Charge transfer with five strictly correlated electrons on 6 sites of a square lattice

A finite lattice model has five electrons, at most two per site. The sites are A (1,0), B (2,0), C (0,1), D (1,1), E (2,1), F (1,2):

    A B
  C D E
    F

The screened pair energy 100 exp(−r/2)/r is rounded to w = 61, 35, 18, 15 at squared distances r² = 1, 2, 4, 5. A pair on one site has w = 90. For 0 ≤ x ≤ 1 the mean occupations are ρ = A 0.3 + x, B 0.3 + x, C 0.7, D 1 − x, E 0.7, F 2 − x. A plan is a mixture of configurations (lists of occupied sites) with these means, and V(x) is the least mean repulsion of any plan.

The pair energies are
   A  B  C  D  E  F
A 90 61 35 61 35 18
B    90 15 35 61 15
C       90 61 18 35
D          90 61 61
E             90 35
F                90

Lower bounds. For a potential u on the sites, let c be the least of repulsion minus summed u over the 126 configurations. Averaging over a plan gives V(x) ≥ c + Σ u_i ρ_i(x), a line of slope u_A + u_B − u_D − u_F. Each u below is optimal at the stated x, and a configuration that attains c is in brackets.
1. At x = 0, u = (0, 0, 37, 138, 69, 95) has c = 354 − 296 = 58 (ACEFF) and Σuρ = 402.2 − 233x, so V ≥ 460.2 − 233x.
2. At x = 1, u = (101, 95, 0, 92, 63, 38) has c = 429 − 398 = 31 (AABEF) and Σuρ = 270.9 + 66x, so V ≥ 301.9 + 66x.
3. Lines 1 and 2 cross at x ≈ 0.53, where u = (35, 29, 0, 98, 46, 55) has c = 328 − 165 = 163 (ABCEF) and Σuρ = 259.4 − 89x, so V ≥ 422.4 − 89x.
4. Lines 1 and 3 cross at x ≈ 0.26, where u = (6, 6, 0, 101, 32, 58) has c = 354 − 154 = 200 (ACEFF) and Σuρ = 243 − 147x, so V ≥ 443 − 147x.
5. Lines 2 and 3 cross at x ≈ 0.78, where u = (67, 61, 0, 98, 46, 55) has c = 404 − 305 = 99 (AABFF) and Σuρ = 278.6 − 25x, so V ≥ 377.6 − 25x.
6. Lines 3 and 4 cross at x ≈ 0.36, where u = (26, 26, 0, 95, 46, 52) has c = 328 − 150 = 178 (ABCEF) and Σuρ = 246.8 − 95x, so V ≥ 424.8 − 95x.
7. Lines 2 and 5 cross at x ≈ 0.83, where u = (75, 69, 0, 95, 40, 41) has c = 404 − 301 = 103 (AABFF) and Σuρ = 248.2 + 8x, so V ≥ 351.2 + 8x.

Upper bounds. At both ends, and wherever the highest line changes, a plan attains it:
x = 0: 0.4 CDEFF + 0.3 ACEFF + 0.3 BDDFF costs 0.4·492 + 0.3·354 + 0.3·524 = 460.2.
Lines 1 and 4, x = 17.2/86 = 0.2: 0.5 ACEFF + 0.3 BDDFF + 0.2 BCDEF costs 0.5·354 + 0.3·524 + 0.2·397 = 413.6.
Lines 4 and 6, x = 18.2/52 = 0.35: 0.65 ACEFF + 0.3 BBDDF + 0.05 BCDEF costs 0.65·354 + 0.3·472 + 0.05·397 = 391.55.
Lines 6 and 3, x = 2.4/6 = 0.4: 0.6 ACEFF + 0.3 BBDDF + 0.1 ABCEF costs 0.6·354 + 0.3·472 + 0.1·328 = 386.8.
Lines 3 and 5, x = 44.8/64 = 0.7: 0.7 ABCEF + 0.3 ABDFF costs 0.7·328 + 0.3·435 = 360.1.
Lines 5 and 7, x = 26.4/33 = 0.8: 0.7 ABCEF + 0.2 AABFF + 0.1 BBDDF costs 0.7·328 + 0.2·404 + 0.1·472 = 357.6.
Lines 7 and 2, x = 49.3/58 = 0.85: 0.7 ABCEF + 0.15 AABFF + 0.15 ABBDF costs 0.7·328 + 0.15·404 + 0.15·452 = 358.
x = 1: 0.4 ABCEF + 0.3 AABEF + 0.3 ABBCF costs 0.4·328 + 0.3·429 + 0.3·360 = 367.9.
Mixing neighbouring plans attains it in between, so V is exact throughout. Its greatest sag below its end-to-end chord is 36.48, and relative to that the largest gap was 105% with 2 lines, 15% with 3, 14% with 4 and 2.9% with 5 or 6.

At a kink two potentials are optimal, so their difference stops a combination of counts n from fluctuating:
x | slope | in every optimal plan
0.2 | −233 → −147 | n(AB) = 1
0.35 | −147 → −95 | 13n(AB) + 10n(E) + 3n(C) = 26, and also n(ABC) = 2
0.4 | −95 → −89 | 2n(A) − n(CE) = 0
0.7 | −89 → −25 | n(AB) = 2
0.8 | −25 → 8 | 22n(F) + 14n(E) + 11n(D) + 8n(C) = 44
0.85 | 8 → 66 | 29n(AB) + 26n(E) + 3n(C) = 87, and also n(ABC) = 3
For any bias b between −233 and −147, V(x) − bx is least at x = 0.2.